The scattering parameter of the finite-range potential (1 − r³)/r in the d wave, bounded by its Born series

In the continuum in three dimensions, H = −∇² + g v(r) (ħ = 1, mass ½), with v(r) = (1 − r³)/r for r < 1 and v = 0 beyond. At zero energy and ℓ = 2 the radial function R approaches r² − a/r³. How tightly do N Born terms confine a at g = −19 and g = 250, and what changes with ℓ = 3?

Bounds are rounded outwards (lower ones down, upper ones up), as is the limit on the eigenvalues x, but coefficients in formulas go to the nearest. Percentages, except shares of μ, come from the printed numbers.

Expand R/r² = Σ(−g)ⁿfₙ from the free solution f₀ = 1. Later orders are bounded and solve −fₙ₊₁″ − 6fₙ₊₁′/r = v fₙ with fₙ₊₁′(1) = −5fₙ₊₁(1). Then a = m₀g − m₁g² + m₂g³ − …, with mₙ = fₙ₊₁(1).

v f₀ = 1/r − r²
f₁ = 3/20 − r/6 + r⁴/36
m₀ = 1/90 ≈ 0.01111111
v f₁ = 3/(20r) − 1/6 − 3r²/20 + 7r³/36 − r⁶/36
f₂ = 31/2400 − r/40 + r²/84 + r⁴/240 − 7r⁵/1800 + r⁸/3744
m₁ = 1/2730 ≈ 0.0003663004
v f₂ = 31/(2400r) − 1/40 + r/84 − 31r²/2400 + 7r³/240 − 199r⁴/12600 − r⁶/240 + 389r⁷/93600 − r¹⁰/3744
f₃ = 100847/117936000 − 31r/14400 + r²/560 − r³/2016 + 31r⁴/86400 − 7r⁵/12000 + 199r⁶/831600 + r⁸/24960 − 389r⁹/11793600 + r¹²/763776
m₂ = 27851/1837836000 ≈ 0.00001515424
m₃ ≈ 6.790132×10⁻⁷, m₄ ≈ 3.145351×10⁻⁸, m₅ ≈ 1.479131×10⁻⁹, m₆ ≈ 7.005684×10⁻¹¹

These are moments of a positive measure μ on the eigenvalues x of the Birman–Schwinger kernel K = √v (−∇²)⁻¹ √v, and a = ∫ g dμ/(1 + gx). Here Tr K = 3/20 = 0.15 and Tr K³ = 157/1228500 ≈ 0.00012780, which exceeds each x³, so 0 < x < 1/19.8. For g > −19.8, Jensen's inequality for dμ shows that (g/90)/(1 + 3g/91) is below a for repulsion and above it for attraction. For x dμ it gives a ≤ g/90 − (g²/2730)/(1 + 27851g/673200). For (1 − 19.8x)dμ, whose mean is (m₁ − 19.8m₂)/(m₀ − 19.8m₁) = 18447/1074400, it gives a ≥ 0.00584563g/(1 + 18447g/1074400) + 0.00526548g/(1 + 5g/99). With m₀m₂ − m₁² ≈ 3.4204×10⁻⁸, m₀m₃ − m₁m₂ ≈ 1.9936×10⁻⁹ and m₁m₃ − m₂² ≈ 1.9072×10⁻¹¹, the two-point Gauss rule sharpens the first formula to (g/90 + 0.000281305g²)/(1 + 0.0582845g + 0.000557586g²). Decimals are shown rounded, while these formulas, the Born sums and the bounds use unrounded ones. The tables use such rules for N moments, fixing nodes at the ends of the range as needed (Radau, Lobatto), and gaps are relative to a as found by direct integration.

At g = −19 the sector has no bound state, since 19 < 19.8:
N | Born sum | lower | upper | gap
1 | −0.2111 | −5.23 | −0.21 | 373%
2 | −0.3433 | −3.49 | −0.56 | 218%
3 | −0.4473 | −2.65 | −0.82 | 136%
4 | −0.5358 | −2.37 | −1.16 | 90%
5 | −0.6137 | −2.07 | −1.293 | 58%
6 | −0.6832 | −1.77 | −1.3394 | 32%
7 | −0.7459 | −1.46 | −1.3457 | 8.5%
Direct integration (uncertified) gives −1.3469, so the four-term sum misses by 60% and the Gauss rule by 14%.

At g = 250 the series diverges, its radius being below m₀/m₁ ≈ 30.33:
N | Born sum | lower | upper | gap
1 | 2.778 | 0.203 | 2.78 | 578%
2 | −20.12 | 0.300 | 1.098 | 179%
3 | 216.7 | 0.372 | 0.760 | 87%
4 | −2436 | 0.403 | 0.583 | 40%
5 | 28280 | 0.416 | 0.497 | 18%
6 | −332800 | 0.4359 | 0.482 | 10%
7 | 3943000 | 0.4379 | 0.4534 | 3.5%
Direct integration (uncertified) gives 0.4455, so the upper bound has 76% of the slack at N = 4. The hard sphere's a ≤ 1 beats the upper bound up to N = 2.

With ℓ = 3, R approaches r³ − a/r⁴, R/r³ = Σ(−g)ⁿfₙ, f₀ = 1 and −fₙ₊₁″ − 8fₙ₊₁′/r = v fₙ with fₙ₊₁′(1) = −7fₙ₊₁(1):
v f₀ = 1/r − r²
f₁ = 3/28 − r/8 + r⁴/44
m₀ = 3/616 ≈ 0.004870130
v f₁ = 3/(28r) − 1/8 − 3r²/28 + 13r³/88 − r⁶/44
f₂ = 549/86240 − 3r/224 + r²/144 + 3r⁴/1232 − 13r⁵/5280 + r⁸/5280
m₁ = 31/388080 ≈ 0.00007988044
v f₂ = 549/(86240r) − 3/224 + r/144 − 549r²/86240 + 39r³/2464 − 149r⁴/15840 − 3r⁶/1232 + 7r⁷/2640 − r¹⁰/5280
f₃ = 6101/21732480 − 549r/689920 + r²/1344 − r³/4320 + 549r⁴/3794560 − 13r⁵/49280 + 149r⁶/1235520 + r⁸/49280 − 7r⁹/380160 + r¹²/1203840
m₂ = 8573/4920595680 ≈ 1.742269×10⁻⁶
m₃ ≈ 4.246148×10⁻⁸
Now Tr K = 3/28 ≈ 0.10714 and Tr K² = 27/21560 ≈ 0.0012523, so 0 < x < 1/28. For g > −28, 0.00393428g/(1 + 32789g/2776774) + 0.000935852g/(1 + g/28) ≤ a ≤ 3g/616 − (31g²/388080)/(1 + 25719g/1179178). At g = −19 that is −0.1517 ≤ a ≤ −0.1417, around the integrated −0.14430, a gap of 6.9% instead of 136%. The Gauss rule (3g/616 + 0.0000766248g²)/(1 + 0.0321357g + 0.000169348g²) gives a ≤ −0.14397. Numerically, the largest x is 1/36.81 instead of 1/20.97, and its share of μ 38% instead of 53%.